Stability against breakup of charges (+2, −1, −2, +1, −1) of masses (10, 5, 5, 1, 1)

Five point charges move in continuous three-dimensional space, with H = Σ pᵢ²/2mᵢ + Σᵢ<ⱼ qᵢqⱼ/rᵢⱼ and ħ = 1. Particles 1 to 5 have charges +2, −1, −2, +1, −1 and masses 10, 5, 5, 1, 1. E is the bottom of the spectrum, at zero total momentum. Labels such as 12 name groups of particles. Is there a bound state, and by how much?

All bounds are rounded outwards (lower ones down, upper ones up). Percentages come from the printed numbers and, except the first trial function's, are rounded down.

By the HVZ theorem the continuum starts at the lowest breakup into two fragments. A trial energy proves binding only against lower bounds on those. A fragment with no attraction counts as 0, and a pair with attraction −g/r and ν = 1/mᵢ + 1/mⱼ has −g²/(2ν). Triples are bounded below by a verified local energy (Barta) or by their pairs, and quadruples by a splitting into triples. Upper bounds come from Gaussians or from their own breakups. Rounded outwards:
12: g = 2, ν = 0.3, energy [−6.666667, −6.666666]
13: g = 4, ν = 0.3, energy [−26.666667, −26.666666]
15: g = 2, ν = 1.1, energy [−1.818182, −1.818181]
24: g = 1, ν = 1.2, energy [−0.416667, −0.416666]
34: g = 2, ν = 1.2, energy [−1.666667, −1.666666]
45: g = 1, ν = 2, energy −0.25
123: [−26.713280, −26.666666], not shown to be below its pair 13
124: [−6.676800, −6.666666], not shown to be below its pair 12
125: [−7.179360, −7.161812], at least 7.4% below its pair 12
134: [−26.714880, −26.666666], not shown to be below its pair 13
135: [−26.710400, −26.666666], not shown to be below its pair 13
145: [−1.820660, −1.818181], not shown to be below its pair 15
234: [−1.669060, −1.666666], not shown to be below its pair 34
245: [−0.417605, −0.416666], not shown to be below its pair 24
345: [−1.669500, −1.666666], not shown to be below its pair 34
1234: [−27.160563, −27.083333]
1235: [−26.705921, −26.666666]
1245: [−7.200266, −7.161812]
1345: [−26.968146, −26.916666]
2345: [−1.669581, −1.666666]

The breakups are:
fragments | their charges | energy
1234 + 5 | 0, −1 | [−27.160563, −27.083333]
245 + 13 | −1, 0 | [−27.084272, −27.083332]
135 + 24 | −1, 0 | [−27.127067, −27.083332]
123 + 45 | −1, 0 | [−26.963280, −26.916666]
1345 + 2 | 0, −1 | [−26.968146, −26.916666]
134 + 25 | +1, −2 | [−26.714880, −26.666666]
1235 + 4 | −2, +1 | [−26.705921, −26.666666]
125 + 34 | 0, −1 | [−8.846027, −8.828478]
345 + 12 | −2, +1 | [−8.336167, −8.333332]
1245 + 3 | +1, −2 | [−7.200266, −7.161812]
124 + 35 | +2, −3 | [−6.676800, −6.666666]
234 + 15 | −2, +1 | [−3.487242, −3.484847]
145 + 23 | +2, −3 | [−1.820660, −1.818181]
2345 + 1 | −3, +2 | [−1.669581, −1.666666]
235 + 14 | −4, +3 | 0
The threshold is in [−27.160563, −27.083333].

A first trial function is exp(−Σ aᵢⱼrᵢⱼ²), with a₁₂ = 0.085, a₁₃ = 50, a₁₅ = 0.0063, a₂₄ = 0.19, a₃₄ = 0.0097, a₄₅ = 4.8×10⁻⁴ and the rest zero. Its kinetic energy is (3/2)Σaν ≈ (3/2)(0.085 × 0.3 + 50 × 0.3 + 0.0063 × 1.1 + 0.19 × 1.2 + 0.0097 × 1.2 + 4.8×10⁻⁴ × 2) ≈ 22.91. Each ⟨1/r⟩ is √(8/(πΩ)), where Ω is the pair's resistance in a network of conductances aᵢⱼ: Ω₁₂ = 10.57, Ω₁₃ = 0.02000, Ω₁₄ = 14.52, Ω₁₅ = 147.6, Ω₂₃ = 10.58, Ω₂₄ = 5.024, Ω₂₅ = 156.7, Ω₃₄ = 14.53, Ω₃₅ = 147.6, Ω₄₅ = 160.0. The potential energy is −2 × 0.4908 − 4 × 11.28 + 2 × 0.4188 − 2 × 0.1313 + 2 × 0.4906 − 0.7119 + 0.1275 − 2 × 0.4186 + 2 × 0.1313 − 0.1262 ≈ −45.83. The total, about −22.92, is 16% short of −27.160563.

Sums of such Gaussians, with every aᵢⱼ locally optimized as a random search adds terms, under a growing cap on their widths, give in ball arithmetic the upper bounds U. Margins are relative, and rounded down.
Gaussians | U | margin below −27.160563 | below −27.083333 (no proof) | seconds
1 | −22.9876 | −15.4% | −15.2% | 0.06
4 | −26.9809 | −0.662% | −0.379% | 0.3
12 | −27.0747 | −0.317% | −0.0319% | 0.8
35 | −27.083032 | −0.286% | −0.00112% | 1.7
100 | −27.083186 | −0.285% | −5.43×10⁻⁴% | 5.2
300 | −27.083275 | −0.285% | −2.15×10⁻⁴% | 25

The best U stays 5.8×10⁻⁵ above the fragments' upper bound, with ⟨r₄₅⟩ = 210 in the last trial state. So no binding is found, though these bounds don't exclude it. A separate splitting of H into triples gives E ≥ −27.215, so the binding energy is at most 0.132.